Pairing of 28 active protons in the orbits above ¹³²Sn: quasi-spin bounds

Above a frozen core, the model keeps five levels (g7/2, d5/2, d3/2, h11/2, s1/2) at ε = 0, 1, 2.4, 2.8, 3 MeV, with room for Ω = 4, 3, 2, 6, 1 time-reversed pairs. All 28 protons are paired (seniority 0). With p_j pairs in level j, and S₊ = Σ S_j₊ creating a pair in any state,
H = 2 p₂ + 4.8 p₃ + 5.6 p₄ + 6 p₅ − G S₊S₋, G = 1 MeV.
Bound the lowest energy E in this sector.

Bounds are rounded outwards (lower ones down, upper ones up), and the terms that go into them to the safe side. Gaps come from the printed numbers, unless stated otherwise.

The levels are quasi-spins 2, 3/2, 1, 3, 1/2, with S_j₊S_j₋ = p_j(Ω_j − p_j + 1). The Fermi sea p = (4, 3, 2, 5, 0) gives E ≤ 43.6 − 1·(4·1 + 3·1 + 2·1 + 5·2) = 24.6. The total quasi-spin is ≤ 8, so its Casimir gives S₊S₋ ≤ 14·3 = 42 and E ≥ 43.6 − 1·42 = 1.6. The state φ that attains 42 fills each level to 7/8, and has energy (7/8)·55.2 − 42 ≤ 6.30.

Hole pairs as bosons. The full levels have Σ 2ε_jΩ_j = 55.2, and S₊S₋ = S₋S₊ + 12. Since Ω_j − p_j ≥ S_j₋S_j₊/Ω_j, Cauchy–Schwarz shows that each of the 2 missing pairs takes away at most z, for any z > 6 with G Σ Ω_j/(z − 2ε_j) ≤ 1. At z = 19.783 that sum is 1·(4/19.783 + 3/17.783 + 2/14.983 + 6/14.183 + 1/13.783) < 1, so E ≥ 55.2 − 12 − 2·19.783 ≥ 3.63.

Schur complement. The state φ draws 14 of 16 places without replacement, so its energy variance is (14·2/15)·[282.24/16 − (55.2/16)²] ≤ 10.71. Orthogonal to φ the quasi-spin is ≤ 7, so S₊S₋ ≤ 13·2 and H ≥ 43.6 − 1·26 = 17.6. The lower root of (6.3 − E)(17.6 − E) = 10.71 gives E ≥ 5.420.

Two-level pieces. Write H as a sum of four pieces, each with one step of the spectrum and a share of G, so that E is at least the sum of their minima. With q pairs above level k, a piece is tridiagonal in q, for two quasi-spins that Perron–Frobenius makes maximal.
k | piece | quasi-spins | q | lowest ≥
1 | 2 q − 0.28 S₊S₋ | 2, 6 | 10 to 12 | 8.983
2 | 2.8 q − 0.51 S₊S₋ | 7/2, 9/2 | 7 to 9 | 0.212
3 | 0.8 q − 0.16 S₊S₋ | 9/2, 7/2 | 5 to 7 | −1.937
4 | 0.4 q − 0.05 S₊S₋ | 15/2, 1/2 | 0 to 1 | −1.783
Piece 1 has diagonal (10.48, 14.16, 18.96) and off-diagonal −0.28·(√88, √72). Shifted by −8.983, its pivots are 1.50, 0.568, 0.044 > 0.
Piece 2 has diagonal (5.32, 8.12, 12.96) and off-diagonal −0.51·(√112, √108). Shifted by −0.212, its pivots are 5.11, 2.20, 0.0081 > 0.
Piece 4 has diagonal (−1.4, −1.6) and off-diagonal −0.05·(√28). Shifted by 1.783, its pivots are 0.383, 0.00023 > 0.
Summing all four, E ≥ 5.475.

Barta. No off-diagonal element of H is positive, so E is at least the least local energy Hψ/ψ of any ψ > 0. With the amplitude Π x_j^p_j on each placement of the 14 pairs, Hψ/ψ = Σ 2ε_j p_j − G[14 + (Σ p_j/x_j)(Σ (Ω_j − p_j) x_j)]. For x = 1, 0.8989, 0.7574, 0.7169, 0.6967, the five lowest of the 14 fillings p and the highest are
(4, 3, 0, 6, 1): 45.6 − 1·(14 + 17.14212·1.5148) ≥ 5.6331
(2, 3, 2, 6, 1): 55.2 − 1·(14 + 17.78274·2) ≥ 5.6345
(4, 1, 2, 6, 1): 51.2 − 1·(14 + 17.55779·1.7978) ≥ 5.6346
(4, 3, 2, 4, 1): 44 − 1·(14 + 16.99295·1.4338) ≥ 5.6355
(4, 3, 2, 5, 0): 43.6 − 1·(14 + 16.9525·1.4136) ≥ 5.6359
(3, 3, 2, 6, 0): 49.2 − 1·(14 + 17.3474·1.6967) ≥ 5.7666
So E ≥ 5.6331.

The projected BCS state (S₁₊ + 0.9 S₂₊ + 0.75 S₃₊ + 0.71 S₄₊ + 0.7 S₅₊)¹⁴|0⟩/14! has a squared norm of about 0.401, the t¹⁴ coefficient of (1 + t)⁴ (1 + 0.81 t)³ (1 + 0.5625 t)² (1 + 0.5041 t)⁶ (1 + 0.49 t). It has ⟨p⟩ ≈ 3.67, 2.70, 1.72, 5.07, 0.840 and, from unrounded values, Σ 2ε_j⟨p_j⟩ ≤ 47.06984 and ⟨S₊S₋⟩ ≥ 41.39691, so E ≤ 47.06984 − 1·41.39691 ≤ 5.6730. Barta's least and greatest local energies Hψ/ψ for a converged ψ > 0 (14 components, 10 ms) give 5.6721 ≤ E ≤ 5.6722, with ⟨p⟩ ≈ 3.67, 2.70, 1.72, 5.07, 0.837. That upper bound is a gain of 18.9278 MeV on the sea, of which this projected state misses 0.0042%.

The column G = 1 gives the gap from each lower bound above to 5.6722, as a share of that gain. The other two use their own gains, and retuned, unrounded bounds.
method | G = 0.25 | G = 1 | G = 4 | time
Casimir | 92% | 22% | 5.2% | <1 ms
bosons | 19% | 11% | 4.6% | 0.1 s
Schur | 57% | 1.3% | 0.017% | <1 ms
two-level pieces | 15% | 1.0% | 0.060% | 70 ms
Barta | 1.8% | 0.21% | 0.013% | 20 ms